Which solvable potential comes closest to the attractive Hellmann potential?

In the continuum in three dimensions, H = −½∇² + V(r) in atomic units, with V(r) = −(1 + e^(−r))/r. With n radial nodes, bound the levels (n = 0, ℓ = 1), (n = 1, ℓ = 0), (n = 0, ℓ = 2) and (n = 1, ℓ = 1) by pointwise comparison with solvable potentials. Errors, in brackets, are relative to the binding energy.

Bounds are rounded outwards (lower ones down, upper ones up). Errors and the gap come from the printed numbers.

Let U be V plus the centrifugal term. If U − W ≥ c everywhere, min–max puts each level above c plus W's level, and U − W ≤ c puts it below. Each c is proved in interval arithmetic, for rounded parameters. Only some of the forms tried are listed. On each side the last is the best, leaving aside any that barely improves on a simpler one. Errors are measured from the middle of the node count's interval.

For n = 0, ℓ = 1, U = −(1 + e^(−r))/r + 1/r², and a validated node count gives −0.14838 < E < −0.14837.
- The Kratzer form, W = ½[s(s − 1)/r² − b/r], has the level ½[−b²/(2n + 2s)²]. With s = 1.58 and b = 1.69: W = 0.4582/r² − 0.845/r and U − W ≥ −0.01144, tightest at r ≈ 1.6 and 6.5. Adding ½[−(1.69/3.16)²] ≈ −0.14301 gives E ≥ −0.1545 (4.1%).
- The Eckart form, W = ½[s(s − 1)α²/sinh²(αr) − bα coth(αr)], has the level ½[−b²/(2n + 2s)² − α²(n + s)²] if b > 2α(n + s)². With α = 0.13, s = 1.68 and b = 1.97: W = 0.00965328/sinh²(0.13r) − 0.12805 coth(0.13r) and U − W ≥ 0.04272, tightest at r ≈ 1.4 and 4.8. Adding ½[−(1.97/3.36)² − 0.2184²] ≈ −0.19573 gives E ≥ −0.1531 (3.2%).
- The oscillator form, W = ½[s(s − 1)/r² + b²r²], has the level ½[b(4n + 2s + 1)]. With s = 2 and b = 0.0681: W = 1/r² + 0.002318805r² and U − W ≤ −0.2505, tightest at r ≈ 6.0. Adding ½[0.0681·5] ≈ 0.1703 gives E ≤ −0.080 (46%).
- Coulomb, with s = 2 and b = 2.27: W = 1/r² − 1.135/r and U − W ≤ 0.03, tightest at r ≈ 3.5. Adding ½[−(2.27/4)²] ≈ −0.1610 gives E ≤ −0.131 (12%).
- From above, the search found no gain from moving s away from 2 in the Coulomb and oscillator forms.
The gap is 15%. This is how far the two best curves lie from U:
r | 1.1 | 2.1 | 3.7 | 6 | 9
probability inside r | 2% | 14% | 49% | 85% | 98%
Eckart, below | 0.0047 | 0.0038 | 0.0012 | 0.0012 | 0.0093
Coulomb, above | 0.2099 | 0.0240 | 0.0002 | 0.0079 | 0.0150

For n = 1, ℓ = 0, U = −(1 + e^(−r))/r, and a validated node count gives −0.1834 < E < −0.1833.
- Eckart, with α = 0.32, s = 0.96 and b = 3.61: W = −0.00196608/sinh²(0.32r) − 0.5776 coth(0.32r) and U − W ≥ 0.4205, tightest at r ≈ 0.22 and 4.0. Adding ½[−(3.61/3.92)² − 0.6272²] ≈ −0.6207 gives E ≥ −0.201 (9.6%).
- Coulomb, with s = 1 and b = 2.27: W = −1.135/r and U − W ≤ 0.03, tightest at r ≈ 3.5. Adding ½[−(2.27/4)²] ≈ −0.1610 gives E ≤ −0.131 (29%).

For n = 0, ℓ = 2, U = −(1 + e^(−r))/r + 3/r², and a validated node count gives −0.056055 < E < −0.056054.
- Kratzer, with s = 2.8 and b = 1.8: W = 2.52/r² − 0.9/r and U − W ≥ −0.005216, tightest at r ≈ 9.5. Adding ½[−(1.8/5.6)²] ≈ −0.051658 gives E ≥ −0.05688 (1.5%).
- Oscillator, with s = 3 and b = 0.0234: W = 3/r² + 0.00027378r² and U − W ≤ −0.12271, tightest at r ≈ 12. Adding ½[0.0234·7] ≈ 0.08190 gives E ≤ −0.0408 (27%).
- Coulomb, with s = 3 and b = 2: W = 3/r² − 1/r and U − W ≤ 0, tightest at r = ∞. Adding ½[−(2/6)²] ≈ −0.055556 gives E ≤ −0.05555 (0.90%).

For n = 1, ℓ = 1, U = −(1 + e^(−r))/r + 1/r², and a validated node count gives −0.06170 < E < −0.06169.
- Kratzer, with s = 1.65 and b = 1.82: W = 0.53625/r² − 0.91/r and U − W ≥ −0.00448, tightest at r ≈ 1.3 and 10. Adding ½[−(1.82/5.3)²] ≈ −0.05896 gives E ≥ −0.0635 (2.9%).
- Oscillator, with s = 2 and b = 0.011: W = 1/r² + 0.0000605r² and U − W ≤ −0.07419, tightest at r ≈ 20. Adding ½[0.011·9] ≈ 0.04950 gives E ≤ −0.0246 (60%).
- Coulomb, with s = 2 and b = 2: W = 1/r² − 1/r and U − W ≤ 0, tightest at r = ∞. Adding ½[−(2/6)²] ≈ −0.05556 gives E ≤ −0.0555 (10%).

By these comparisons, the step from (n = 1, ℓ = 0) up to (n = 0, ℓ = 1) is between −0.023 and 0.070, which leaves their order open.